Raising a 2-RDM bound without knowing the answer: 8 electrons in 8 orbitals of the molecule C=C=BF with its B–F bond stretched to 1.50 Å

The molecule C₂H₂BF (SMILES C=C=BF, with its heavy atoms numbered from the left), with its B–F bond stretched from 1.30 to 1.50 Å. It lies in the yz plane. Bond lengths in Å: C1–C2 1.32; C2–B 1.36. We keep 8 electrons in 8 atom-centred combinations of RHF/6-31G orbitals, and freeze the other 20. They are 1 = py(F), 2 = sp(B→F), 3 = sp(F→B), 4 = px(C1), 5 = px(C2), 6 = py(C2), 7 = py(B), 8 = px(B).

H = Σ h_pq E_pq + ½ Σ (pq|rs)(E_pq E_rs − δ_qr E_ps), where E_pq = a_p†a_q + b_p†b_q, and a and b annihilate up and down electrons. Our bounds are for this finite model, defined by these rounded integrals, with h_pq = h_qp, (pq|rs) = (qp|rs) = (rs|pq) and all others zero. Repulsion integrals under 2 were replaced by their mean field. All energies are in millihartree.
h11 = −3728, h22 = −2901, h33 = −4336, h44 = −1733, h55 = −2353, h66 = −2345, h77 = −2488, h88 = −2542, h16 = −20, h17 = −64, h23 = −416, h45 = −134, h48 = 45, h58 = −88, h67 = −104
(11|11) = 914, (11|22) = 416, (11|33) = 880, (11|44) = 126, (11|55) = 181, (11|66) = 180, (11|77) = 306, (11|88) = 330, (22|22) = 595, (22|33) = 501, (22|44) = 163, (22|55) = 269, (22|66) = 267, (22|77) = 479, (22|88) = 479, (33|33) = 1149, (33|44) = 133, (33|55) = 198, (33|66) = 196, (33|77) = 348, (33|88) = 376, (44|44) = 617, (44|55) = 338, (44|66) = 328, (44|77) = 190, (44|88) = 182, (55|55) = 647, (55|66) = 571, (55|77) = 311, (55|88) = 313, (66|66) = 630, (66|77) = 318, (66|88) = 303, (77|77) = 503, (77|88) = 447, (88|88) = 497
(12|12) = 8, (13|13) = 88, (17|17) = 3, (18|18) = 3, (23|23) = 15, (25|25) = 3, (26|26) = 3, (27|27) = 66, (28|28) = 61, (38|38) = 4, (45|45) = 6, (56|56) = 34, (58|58) = 5, (67|67) = 6, (78|78) = 26
(11|16) = 14, (11|17) = −12, (11|23) = −13, (11|48) = −6, (11|58) = −14, (11|67) = −10, (22|17) = 6, (22|23) = 35, (22|45) = −4, (22|58) = −12, (22|67) = −14, (33|16) = 13, (33|17) = −7, (33|23) = −4, (33|48) = −6, (33|58) = −16, (33|67) = −12, (44|17) = −3, (44|45) = −12, (44|58) = −4, (44|67) = −5, (55|16) = 5, (55|17) = −6, (55|45) = −13, (55|58) = −10, (55|67) = −12, (66|16) = 6, (66|17) = −6, (66|45) = −12, (66|58) = −8, (66|67) = −12, (77|23) = 15, (77|45) = −6, (77|58) = −3, (77|67) = −4, (88|17) = −2, (88|23) = 12, (88|45) = −5, (88|58) = −3, (88|67) = −4
(12|13) = 7, (12|26) = −2, (12|27) = 12, (13|26) = −3, (13|27) = 16, (13|36) = 2, (17|23) = 4, (25|28) = −8, (26|27) = −9, (28|38) = −3, (56|78) = 4, (58|67) = 4

We want a good lower bound on the energy E of the lowest singlet, and will compare with a trial state only at the end. The variational 2-RDM (two-electron reduced density matrix) lower bound, or bootstrap, is a semidefinite program. Its unknowns are the one- and two-body moments (expectation values), and it minimizes ⟨H⟩ under conditions that the true state meets. The moments that it finds, the minimizer, need not be those of any state. They can be taken real, and averaged over spin rotations and the changes of orbitals' signs that leave H unchanged. We start with the sum rules ⟨N⟩ = 8, ⟨E_pq N⟩ = 8⟨E_pq⟩ and ⟨S²⟩ = 0, and with ⟨O†O⟩ ≥ 0 for every O that removes two electrons (the P condition), adds two (Q) or moves one (G). At each step we try further conditions, going on to larger ones, up to a limit, if none gains much. We shortlist them by their results, and from that list keep the cheapest that gains at least three quarters as much as the best.

For orbital 1, say, α1 = a1†a1, β1 = b1†b1, α1′ = 1 − α1, n1 = E11, m1 = 2 − n1, q1 = n1 − 1, S1 is its spin, and z1, s1 and d1 project on zero, single and double occupation. Numbers are computed in floating point unless they are called proved. Proved bounds are rounded outwards. Unproved energies and gains can be off by 1 in their last digit, as we round them so that they add up. Working uses the printed numbers, an expectation value given without working uses the unrounded moments, and a 0 may be a small number rounded.

Step 1. P, Q and G give −15412.941. We show a few of the moments, rounded, in units of 10⁻⁴.
moment | meaning | minimizer
q3 | excess electrons in sp(F→B) | 4688
q2 | excess electrons in sp(B→F) | −4680
n8 | electrons in px(B) | 2245
q2q3 | excess electrons in sp(B→F) times excess electrons in sp(F→B) | −5515
q6q7 | excess electrons in py(C2) times excess electrons in py(B) | −3475
q4q5 | excess electrons in px(C1) times excess electrons in px(C2) | −2366
S6·S7 | spin correlation of py(C2) and py(B) | −4448
S4·S5 | spin correlation of px(C1) and px(C2) | −4130
S2·S3 | spin correlation of sp(B→F) and sp(F→B) | −3355
E76 | an electron from py(C2) to py(B) | 8962
E32 | an electron from sp(B→F) to sp(F→B) | 8621
E54 | an electron from px(C1) to px(C2) | 8102

Erdahl's T1 condition is ⟨O†O + OO†⟩ ≥ 0 for any sum O of products of three annihilators. The three-body terms cancel. T2 is like T1, but for products of a creator followed by two annihilators. The negative eigenvalues of the whole T1 matrix, over spin orbitals, add up to −2477 in those units, with most weight on products of the orbitals 456 (9%), 457 (6%), 178 (4%) and 458 (4%). Those of T2 add up to −11367, led by 4†58 (2%), 8†45 (2%), 7†45 (2%) and 6†45 (2%).

To find the numbered tests, we scan thousands of simple inequalities at the minimizer, and pick a few that it breaks, favouring short ones with a large estimated gain.

(1) An odd number of electrons in px(C1), px(C2) and px(B) leaves a net spin. With Y = q4 + q5 + n8 − 1 and T = S4 + S5 + S8, Y + 2Tz is odd, so its square is at least 1, and averaging over rotations gives 3Y² + 4T² ≥ 3.
⟨Y²⟩ = ⟨3 − 2 q4 − 2 q5 − n8 − s4 − s5 + 2 d8 + 2 q4q5 + 2 q4n8 + 2 q5n8⟩ = 30000 − 2(−1559) − 2(−512) − 2245 − 6902 − 6258 + 2(32) + 2(−2366) + 2(−711) + 2(−1418) = 9811
⟨T²⟩ = ⟨¾ s4 + ¾ s5 + ¾ s8 + 2 S4·S5 + 2 S4·S8 + 2 S5·S8⟩ = ¾(6902) + ¾(6258) + ¾(2182) + 2(−4130) + 2(−1041) + 2(−571) = 22.5
⟨3Y² + 4T² − 3⟩ = 3(9811) + 4(22.5) − 30000 = −477, which is impossible.

(2) This tests the amplitude for moving a pair from px(C1) to px(C2) with the T2 operators u = b4†a5a8, v = b4†a4a5 and w = b5†a4a8, writing (u,v) for ⟨u†v + vu†⟩.
(u,u) = ⟨β4′α5α8 + β4α5′α8′⟩ = ⟨¼ + ¼ q4 − ¼ q5 − ¼ q4q5 − ¼ q4n8 + ¼ q5n8 + ⅓ S4·S5 + ⅓ S4·S8 + ⅓ S5·S8⟩ = 739
(v,v) = ⟨α4β4′α5 + α4′β4α5′⟩ = ⟨½ s4 + ⅔ S4·S5⟩ = 698
(w,w) = ⟨α4β5′α8 + α4′β5α8′⟩ = ⟨¼ − ¼ q4 + ¼ q5 − ¼ q4q5 + ¼ q4n8 − ¼ q5n8 + ⅓ S4·S5 + ⅓ S4·S8 + ⅓ S5·S8⟩ = 1616
(u,v) = ⟨a8†a4β4 − a8†a4α5⟩ = ⟨⅓ E84 − ½ E84m4 − ⅙ E84q5 + ⅙ E54E85⟩ = 728
(u,w) = ⟨−a5†b5†b4a4⟩ = ⟨−½ E54²⟩ = −1112
(v,w) = ⟨−a8†b4†b5a5⟩ = ⟨−½ E45E85⟩ = −1022
For O = 7u − 3v + 3w, (O,O) = 49(739) + 9(698) + 9(1616) − 42(728) + 42(−1112) − 18(−1022) = −1847, which is impossible.

T2′ extends T2 by letting each of its two squares add its own single annihilators, on any of the same orbitals, to O. Braces limit O to some orbitals. Three sets in braces give the orbitals for each of O's three factors. We can ask that a few orbitals have a positive reduced density matrix, with only the electron numbers and spins that the other orbitals can complete. Its higher moments are new unknowns, shared with any other condition on those orbitals.
A condition's cost is its number of Lagrange multipliers: one for an equation or inequality, and r(r + 1)/2 for each spin block with r rows, which makes 6304 for P, Q and G. Its least eigenvalue is that of its matrix at the current minimizer, in the moments' units, with a row for each distinct product of operators. Its gain is the rise in the bound when we add it and solve again. A density matrix has a row for each allowed state. Higher moments are chosen to make the least eigenvalue as large as possible, even where kept conditions share them.
To search for good orbitals for a type of condition, we estimate the gains of many choices, solve with up to three of the most promising, and list the best. Other candidates may just take the orbitals of a numbered test. In all we solve with 12 conditions, and list 8.
condition | cost | least eigenvalue | gain
(1) for every choice of orbitals | 56 | – | 0.223
density matrix of {4,5,8} | 105 | −4.2 | 1.152
T2 on {4,5}†{4,5}{4,8} | 126 | −36 | 0.369
T1 on {4,5,6,8} | 220 | −51 | 0.810
T1 on {4,6}{5,6,7}{5,6,8} | 345 | −67 | 1.537
density matrices of all pairs | 420 | −0.41 | 0.006
T2 on {4,5,8} | 423 | −39 | 0.489
T2′ on {4,5,8} | 606 | −51 | 0.802
We keep T1 on {4,6}{5,6,7}{5,6,8}, and the bound rises to −15411.404.

Step 2. From here on we mostly pick moments that have changed a lot, or that a test below depends on.
moment | meaning | last minimizer | minimizer
m1q2 | holes in py(F) times excess electrons in sp(B→F) | −414 | −388
q3q7 | excess electrons in sp(F→B) times excess electrons in py(B) | −416 | −408
S5·S6 | spin correlation of px(C2) and py(C2) | 385 | 322
S5·S7 | spin correlation of px(C2) and py(B) | −373 | −302
E76 | an electron from py(C2) to py(B) | 8962 | 9003

The negative eigenvalues of T1 add up to −1667, led by 238 (3%), 456 (3%), 678 (3%) and 128 (3%). Those of T2 add up to −8742, led by 8†45 (2%), 2†23 (2%), 7†67 (2%) and 6†67 (1%).

(3) This tests the amplitude for moving a pair from sp(B→F) to py(B) with the T2 operators u = a7†a2a3, v = b2†a3b7 and w = b7†b2a3.
(u,u) = ⟨α2α3α7′ + α2′α3′α7⟩ = ⟨¼ + ¼ q2q3 − ¼ q2q7 − ¼ q3q7 + ⅓ S2·S3 − ⅓ S2·S7 − ⅓ S3·S7⟩ = 2
(v,v) = ⟨β2′α3β7 + β2α3′β7′⟩ = ⟨¼ − ¼ q2q3 − ¼ q2q7 + ¼ q3q7 + ⅓ S2·S3 − ⅓ S2·S7 − ⅓ S3·S7⟩ = 2557
(w,w) = ⟨β2α3β7′ + β2′α3′β7⟩ = ⟨¼ + ¼ q2q3 − ¼ q2q7 − ¼ q3q7 − ⅓ S2·S3 − ⅓ S2·S7 + ⅓ S3·S7⟩ = 2111
(u,v) = ⟨−a7†b7†b2a2⟩ = ⟨−½ E72²⟩ = 76
(u,w) = ⟨a2†b7†b2a7⟩ = ⟨−⅔ S2·S7⟩ = −127
(v,w) = 0
For O = 20u − v + w, (O,O) = 400(2) + 2557 + 2111 − 40(76) + 40(−127) − 2(0) = −2652, which is impossible.

(4) X = m1 − q2 − q3, or 4 less the electrons in py(F), sp(B→F) and sp(F→B), takes integer values, so X² ≥ X.
⟨X⟩ = ⟨m1 − q2 − q3⟩ = 555 − (−4677) − 4687 = 545
⟨X²⟩ = ⟨2 + m1 + 2 z1 − s2 − s3 − 2 m1q2 − 2 m1q3 + 2 q2q3⟩ = 20000 + 555 + 2(6) − 4474 − 4472 − 2(−388) − 2(413) + 2(−5518) = 535
⟨½X(X − 1)⟩ = ½(535) − ½(545) = −5, which is impossible.

Doublet or quartet limits O to that spin.
We solve with 19 conditions, and list 12.
condition | cost | least eigenvalue | gain
(4) alone | 1 | – | 0.016
(3) with any coefficients | 6 | −7.5 | 0.119
density matrix of {4,5,8} | 105 | −1.9 | 0.493
density matrix of {2,3,7} | 105 | −1.9 | 0.623
density matrix of {1,2,3} | 105 | −0.60 | 0.165
T1 on {2,3,7,8} | 220 | −23 | 0.325
T2′ on {2,3,7}†{2,3}{3,7} | 423 | −21 | 0.314
T2′ on {2,3,7} | 606 | −22 | 0.324
T1 on {2,5}{4,5,7,8}{2,3,4,7,8} | 1264 | −28 | 0.585
quartet T2 on {2,3,6,8}†{2,4,5,6,8}{3,4,5,6,8} | 1830 | −23 | 0.406
T1 on {1,2,3,6,7,8} | 2695 | −35 | 1.042
T2′ on {1,2,3,7} | 2928 | −25 | 0.689
We keep T1 on {1,2,3,6,7,8}, and the bound rises to −15410.362.

Step 3.
moment | meaning | last minimizer | minimizer
q5n8 | excess electrons in px(C2) times electrons in px(B) | −1390 | −1381
S2·S4 | spin correlation of sp(B→F) and px(C1) | −108 | −68
S2·S8 | spin correlation of sp(B→F) and px(B) | 110 | 77
E54 | an electron from px(C1) to px(C2) | 8075 | 8082
E65E87 | electrons from px(C2) to py(C2) and from py(B) to px(B) | −2232 | −2199

The negative eigenvalues of T1 add up to −1117, led by 678 (4%), 567 (4%), 467 (4%) and 457 (4%). Those of T2 add up to −6473, led by 8†45 (2%), 4†58 (2%), 7†67 (2%) and 5†45 (1%).

(5) This tests the amplitude for moving an electron from px(C1) to px(B) with the T2 operators u = b8†a4a5, v = b8†a5a8, w = b7†a4a6 and x = b6†a4a7.
(u,u) = ⟨α4α5β8′ + α4′α5′β8⟩ = ⟨¼ + ¼ q4 + ¼ q5 + ¼ q4q5 − ¼ q4n8 − ¼ q5n8 + ⅓ S4·S5 + ⅓ S4·S8 + ⅓ S5·S8⟩ = 2
(v,v) = ⟨α5α8β8′ + α5′α8′β8⟩ = ⟨½ n8 − d8 + ⅔ S5·S8⟩ = 681
(w,w) = ⟨α4α6β7′ + α4′α6′β7⟩ = ⟨¼ + ¼ q4q6 − ¼ q4q7 − ¼ q6q7 + ⅓ S4·S6 + ⅓ S4·S7 + ⅓ S6·S7⟩ = 1759
(x,x) = ⟨α4β6′α7 + α4′β6α7′⟩ = ⟨¼ − ¼ q4q6 + ¼ q4q7 − ¼ q6q7 + ⅓ S4·S6 + ⅓ S4·S7 + ⅓ S6·S7⟩ = 1928
(u,v) = ⟨−a8†a4α5 + a8†a4β8⟩ = ⟨−⅙ E84 + ½ E84n8 − ⅙ E84q5 + ⅙ E54E85⟩ = 102
(u,w) = ⟨−a6†b8†b7a5⟩ = ⟨−⅓ E65E87 − ⅙ E85E67⟩ = −75
(u,x) = ⟨−a7†b8†b6a5⟩ = ⟨−⅓ E75E86 − ⅙ E85E76⟩ = 21
(v,w) = 0
(v,x) = 0
(w,x) = ⟨−a7†b7†b6a6⟩ = ⟨−½ E76²⟩ = −1500
For O = 20u − 3v + 2w + x, (O,O) = 400(2) + 9(681) + 4(1759) + 1928 − 120(102) + 80(−75) + 40(21) − 12(0) − 6(0) + 4(−1500) = −7507, which is impossible.

We solve with 7 conditions, and list 5.
condition | cost | least eigenvalue | gain
(5) with any coefficients | 10 | −19 | 0.088
T2 on {6,7,8}†{4,8}{5,6,7} | 837 | −21 | 0.115
T2′ on {4,6,8}†{4,5}{4,5,6,8} | 1110 | −27 | 0.540
T1 on {4,5,6,8}{5,6,7,8}{1,4,5,6,7} | 2226 | −51 | 1.217
T2 on {4,5,6,8} | 2380 | −23 | 0.419
We keep T1 on {4,5,6,8}{5,6,7,8}{1,4,5,6,7}, and the bound rises to −15409.145.

Step 4.
moment | meaning | last minimizer | minimizer
S2·S3 | spin correlation of sp(B→F) and sp(F→B) | −3342 | −3343
S4·S6 | spin correlation of px(C1) and py(C2) | −349 | −257
S5·S6 | spin correlation of px(C2) and py(C2) | 328 | 253
E76 | an electron from py(C2) to py(B) | 8998 | 9018
E32m2 | an electron from sp(B→F) to sp(F→B), times holes in sp(B→F) | 6715 | 6719

The negative eigenvalues of T1 add up to −478, led by 238 (6%), 235 (6%), 234 (4%) and 223 (3%). Those of T2 add up to −3893, led by 2†23 (2%), 3†23 (2%), 4†58 (1%) and 8†45 (1%).

(6) This tests the amplitude for moving an electron from sp(B→F) to sp(F→B) with the T2 operators u = b3†a2a3, v = b2†a2a3, w = b7†a2a7 and x = b8†a2a8.
(u,u) = ⟨α2α3β3′ + α2′α3′β3⟩ = ⟨½ s3 + ⅔ S2·S3⟩ = 5
(v,v) = ⟨α2β2′α3 + α2′β2α3′⟩ = ⟨½ s2 + ⅔ S2·S3⟩ = 6
(w,w) = ⟨α2α7β7′ + α2′α7′β7⟩ = ⟨½ s7 + ⅔ S2·S7⟩ = 3242
(x,x) = ⟨α2α8β8′ + α2′α8′β8⟩ = ⟨½ n8 − d8 + ⅔ S2·S8⟩ = 1122
(u,v) = ⟨b3†b2 − b3†b2α2 − b3†b2α3⟩ = ⟨−½ E32n3 + ½ E32m2⟩ = 0
(u,w) = ⟨−a3†b7†b3a7⟩ = ⟨⅔ S3·S7⟩ = −126
(u,x) = ⟨−a3†b8†b3a8⟩ = ⟨⅔ S3·S8⟩ = −57
(v,w) = ⟨−a3†b7†b2a7⟩ = ⟨−⅙ E32 − ⅙ E32q7 − ⅓ E72E37⟩ = 66
(v,x) = ⟨−a3†b8†b2a8⟩ = ⟨−⅙ E32n8 − ⅓ E82E38⟩ = 28
(w,x) = ⟨−a7†b8†b7a8⟩ = ⟨⅔ S7·S8⟩ = 16
For O = 20u − 9v + w + x, (O,O) = 400(5) + 81(6) + 3242 + 1122 − 360(0) + 40(−126) + 40(−57) − 18(66) − 18(28) + 2(16) = −2130, which is impossible.

We solve with 9 conditions, and list 7.
condition | cost | least eigenvalue | gain
T2 on {2,3,7,8}†{2}{3,7,8} | 378 | −4.6 | 0.115
density matrices of all pairs | 420 | 0.07 | 0.000
density matrix of {4,5,6,8} | 945 | −0.42 | 1.029
density matrix of {2,3,7,8} | 945 | −0.27 | 0.767
T2′ on {4,6,8}†{4,5}{4,5,6,8} | 1110 | −11 | 0.277
T1 on {2,3}{1,2,3,4,5}{1,3,4,5,8} | 1312 | −20 | 0.254
T2′ on {2,3,4,5,8}†{2,3}{3,4,5,8} | 4285 | −39 | 0.428
We keep the density matrix of {4,5,6,8}, and the bound rises to −15408.116.

Step 5.
moment | meaning | last minimizer | minimizer
s3 | sp(F→B) singly occupied | 4468 | 4465
S5·S6 | spin correlation of px(C2) and py(C2) | 253 | 204
S5·S7 | spin correlation of px(C2) and py(B) | −256 | −207
E76 | an electron from py(C2) to py(B) | 9018 | 9054
E32E85 | electrons from sp(B→F) to sp(F→B) and from px(C2) to px(B) | 3852 | 3814

The negative eigenvalues of T1 add up to −362, led by 235 (11%), 234 (6%), 238 (5%) and 244 (5%). Those of T2 add up to −2794, led by 3†23 (3%), 2†23 (3%), 8†25 (2%) and 7†67 (2%).

(7) This tests the amplitude for moving two electrons from sp(B→F) and px(C2) to sp(F→B) and px(B) with the T2 operators u = b3†a2a3, v = b8†a2a8, w = b5†a3a8 and x = b7†a2a7.
(u,u) = ⟨α2α3β3′ + α2′α3′β3⟩ = ⟨½ s3 + ⅔ S2·S3⟩ = 5
(v,v) = ⟨α2α8β8′ + α2′α8′β8⟩ = ⟨½ n8 − d8 + ⅔ S2·S8⟩ = 1099
(w,w) = ⟨α3β5′α8 + α3′β5α8′⟩ = ⟨¼ − ¼ q3 + ¼ q5 − ¼ q3q5 + ¼ q3n8 − ¼ q5n8 + ⅓ S3·S5 + ⅓ S3·S8 + ⅓ S5·S8⟩ = 1656
(x,x) = ⟨α2α7β7′ + α2′α7′β7⟩ = ⟨½ s7 + ⅔ S2·S7⟩ = 3220
(u,v) = ⟨−a3†b8†b3a8⟩ = ⟨⅔ S3·S8⟩ = −58
(u,w) = ⟨a8†b3†b5a2⟩ = ⟨⅙ E32E85 + ⅓ E82E35⟩ = 15
(u,x) = ⟨−a3†b7†b3a7⟩ = ⟨⅔ S3·S7⟩ = −111
(v,w) = ⟨−a3†b8†b5a2⟩ = ⟨−⅓ E32E85 − ⅙ E82E35⟩ = −961
(v,x) = ⟨−a7†b8†b7a8⟩ = ⟨⅔ S7·S8⟩ = 16
(w,x) = 0
For O = 20u + 2v + w + x, (O,O) = 400(5) + 4(1099) + 1656 + 3220 + 80(−58) + 40(15) + 40(−111) + 4(−961) + 4(16) + 2(0) = −988, which is impossible.

We solve with 10 conditions, and list 8.
condition | cost | least eigenvalue | gain
(7) with any coefficients | 10 | −3.6 | 0.080
density matrices of all pairs | 420 | 0.11 | 0.000
T1 on {2,3,4}{2,5,8}{3,4,5,8} | 721 | −23 | 0.125
T1 on {2,3,4,5,8} | 875 | −23 | 0.134
density matrices of {1,2,6,7} and {2,3,7,8} | 1890 | −0.27 | 1.030
T2 on {2,3,4,5,8}†{2,3,4}{2,3,4,5,8} | 6600 | −33 | 0.172
all of T1 | 15792 | −25 | 0.375
T2 on {1,2,3,4,6,8}†{2,3}{1,2,3,4,5,6,7,8} | 17277 | −32 | 0.444
We keep the density matrices of {1,2,6,7} and {2,3,7,8}, and the bound rises to −15407.086.

Step 6.
moment | meaning | last minimizer | minimizer
S2·S4 | spin correlation of sp(B→F) and px(C1) | −87 | −32
S3·S4 | spin correlation of sp(F→B) and px(C1) | 85 | 24
S3·S8 | spin correlation of sp(F→B) and px(B) | −87 | −35
E54 | an electron from px(C1) to px(C2) | 8120 | 8132
E76 | an electron from py(C2) to py(B) | 9054 | 9066

The negative eigenvalues of T1 add up to −361, led by 244 (11%), 344 (8%), 128 (5%) and 245 (5%). Those of T2 add up to −2268, led by 4†35 (3%), 5†24 (3%), 4†25 (3%) and 2†23 (2%).

We solve with 5 conditions, and list 4.
condition | cost | least eigenvalue | gain
T2 on {2,3,6,7} | 2380 | −3.7 | 0.023
T2′ on {2,3,4,5,8}†{3,4,5,8}{2,3,4,5,8} | 9790 | −86 | 0.067
all of T1 | 15792 | −41 | 0.154
T2 on {1,2,3,4,6,8}†{2,3}{1,2,3,4,5,6,7,8} | 17277 | −33 | 0.094
We keep all of T1, and the bound rises to −15406.932.

We stop here, as the conditions' gains have become small next to their total so far.

How much is still missing? The bound has risen by 6.009, while the sum of T2's negative eigenvalues, in units of 10⁻⁴, has gone from −11367 to −515. But that sum can't see what T2 itself misses, so a small one doesn't mean a small gap. To know, we need an upper bound.
A configuration lists the number of electrons in each orbital. The upper bound comes from a trial state, here the lowest singlet eigenvector, at −15405.614. Its main configurations, with their weights rounded down, are 20211110 17.1%, 21111110 15.6%, 20211200 5.7%, 21111200 5.4%, 20202110 5.2%, 21102110 4.6%. So the gap was 7.327 and is now 1.318, with 82% of it closed.

These six additions cost 23893. Leaving out each addition in turn would lose 0.000, 0.000, 0.000, 0.549, 0.809 and 0.154. So T1 on {1,2,3,6,7,8}, for one, could now be dropped. For comparison, P, Q and G would leave 2.978 with all of T1 at a cost of 15792, or 0.215 with all of T2′ at a cost of 164856.

For the conditions that we kept, the Lagrange multipliers write H as a constant plus terms with nonnegative expectation values (a sum-of-squares certificate, too long to print). Rounding them and the trial state, checking in exact arithmetic and rounding the result outwards proves −15406.933 ≤ E ≤ −15405.614.
Evaluating the certificate in the trial state shows where the remaining gap is, rounded so as to add up: 0.028 in P, 0.036 in Q, 0.656 in G, 0.081 in the density matrix of {4,5,6,8}, 0.188 in the density matrices of {1,2,6,7} and {2,3,7,8} and 0.329 in all of T1. The other conditions have under 0.001 each.